A one-dimensional mixture of four Bose gases with contact repulsion

Spinless particles fill an infinite line, with ħ = 1, total density 1 and pair potentials λc δ(x − x′). We bound the ground-state energy per particle, E, at λ = 0.02, 0.1, 1 and 10.

Species | Density | Mass | c with A | c with B | c with C | c with D
A (boson) | 0.1 | 1 | 3 | 1 | 1 | 2
B (boson) | 0.4 | 1 | 1 | 6 | 5 | 1
C (boson) | 0.2 | 4 | 1 | 5 | 8 | 1
D (boson) | 0.3 | 1 | 2 | 1 | 1 | 2

Bounds on E and e(γ) are rounded outwards (lower ones down, upper ones up). Gaps come from the printed numbers.

A Lieb–Liniger gas of density n, inverse mass μ and coupling g has the energy density μn³e(γ)/2, with γ = g/(μn). Here e rises from γ at weak coupling to π²/3, and is enclosed from its integral equation, at the unrounded γ. The lowest state of any symmetry is bosonic, so this is a lower bound for any set of species that share μ and g. Split H into such pieces, where the μ's of those that hold a species add to at most its 1/mass, and the g's of those that hold a pair to at most its λc. The pieces' energies add to a lower bound.

λ | Piece | n | μ | g | γ | e(γ) ≥ | Energy
0.02 | ABCD | 1 | 0.077 | 0.02 | 0.260 | 0.2079 | 0.008004
0.02 | AD | 0.4 | 0.76 | 0.02 | 0.0658 | 0.05890 | 0.001432
0.02 | BC | 0.6 | 0.169 | 0.08 | 0.789 | 0.5312 | 0.009695
0.02 | A | 0.1 | 0.163 | 0.02 | 1.23 | 0.7455 | 0.000061
0.02 | B | 0.4 | 0.754 | 0.02 | 0.0663 | 0.05935 | 0.001432
0.02 | C | 0.2 | 0.004 | 0.06 | 75.0 | 3.121 | 0.000050
So E ≥ 0.02067.
0.1 | ABCD | 1 | 0.11 | 0.1 | 0.909 | 0.5938 | 0.03266
0.1 | AD | 0.4 | 0.82 | 0.1 | 0.305 | 0.2394 | 0.00628
0.1 | BC | 0.6 | 0.14 | 0.28 | 3.33 | 1.435 | 0.02170
0.1 | A | 0.1 | 0.07 | 0.1 | 14.3 | 2.543 | 0.00009
0.1 | B | 0.4 | 0.75 | 0.22 | 0.733 | 0.5011 | 0.01203
So E ≥ 0.0727. Unused coupling: BC 0.12, CC 0.42.
1 | ABCD | 1 | 0.25 | 0.94 | 3.76 | 1.533 | 0.1916
1 | ABD | 0.8 | 0.038 | 0.06 | 1.97 | 1.041 | 0.0101
1 | AD | 0.4 | 0.712 | 1 | 3.51 | 1.477 | 0.0337
1 | B | 0.4 | 0.712 | 5 | 17.6 | 2.658 | 0.0606
So E ≥ 0.296. Unused coupling: AA 1, AC 0.06, BC 4.06, CC 7.06, CD 0.06.
10 | ABCD | 1 | 0.25 | 3.7 | 14.8 | 2.564 | 0.3205
10 | ABD | 0.8 | 0.75 | 6.3 | 10.5 | 2.344 | 0.4500
So E ≥ 0.770. Unused coupling: AA 20, AC 6.3, AD 10, BB 50, BC 46.3, CC 76.3, CD 6.3, DD 10.

From above, a group of species shares one Lieb–Liniger wavefunction, with μ averaged over its particles and g over its pairs. Groups that overlap are independent, and add the mean field λc n n′ for each two of their species. Separate domains divide the line; n is then the density inside one, and its energy is weighted by its share.

λ | Group | Domain (share) | n | μ | g | γ | e(γ) ≤ | Energy
0.02 | AD | 1 (1) | 0.4 | 1 | 0.04125 | 0.103 | 0.089761 | 0.002872
0.02 | BC | 1 (1) | 0.6 | 0.75 | 26/225 | 0.257 | 0.20582 | 0.016671
Mean field adds 0.004800, so E ≤ 0.02435.
0.1 | AD | 1 (1) | 0.4 | 1 | 0.20625 | 0.516 | 0.3756 | 0.01202
0.1 | BC | 1 (1) | 0.6 | 0.75 | 26/45 | 1.28 | 0.7710 | 0.06245
Mean field adds 0.02400, so E ≤ 0.0985.
1 | AD | 1 (0.8) | 0.5 | 1 | 33/16 | 4.13 | 1.610 | 0.0805
1 | B | 1 (0.8) | 0.5 | 1 | 6 | 12.0 | 2.435 | 0.1218
1 | C | 2 (0.2) | 1 | 0.25 | 8 | 32.0 | 2.916 | 0.0729
Mean field adds 0.2000, so E ≤ 0.476.
10 | ABD | 1 (0.86) | 40/43 | 1 | 805/32 | 27.0 | 2.855 | 0.9882
10 | C | 2 (0.14) | 10/7 | 0.25 | 80 | 224 | 3.232 | 0.1649
So E ≤ 1.154.

Method | λ = 0.02 | λ = 0.1 | λ = 1 | λ = 10
E ≥, pieces of one species (0.03 s per λ) | 0.01070 | 0.0371 | 0.114 | 0.149
E ≥, pieces of up to two species (0.1 s) | 0.01869 | 0.0679 | 0.252 | 0.462
E ≥, pieces of up to three species (0.2 s) | 0.02048 | 0.0710 | 0.280 | 0.692
E ≥, pieces of up to four species (0.2 s) | 0.02067 | 0.0727 | 0.296 | 0.770
E ≤, all independent | 0.02471 | 0.1072 | 0.815 | 7.150
E ≤, one group | 0.02583 | 0.1120 | 0.618 | 1.248
E ≤, all apart | 0.03776 | 0.1488 | 0.654 | 1.183
E ≤, best grouping | 0.02435 | 0.0985 | 0.476 | 1.154
best gap/upper bound | 15% | 26% | 38% | 33%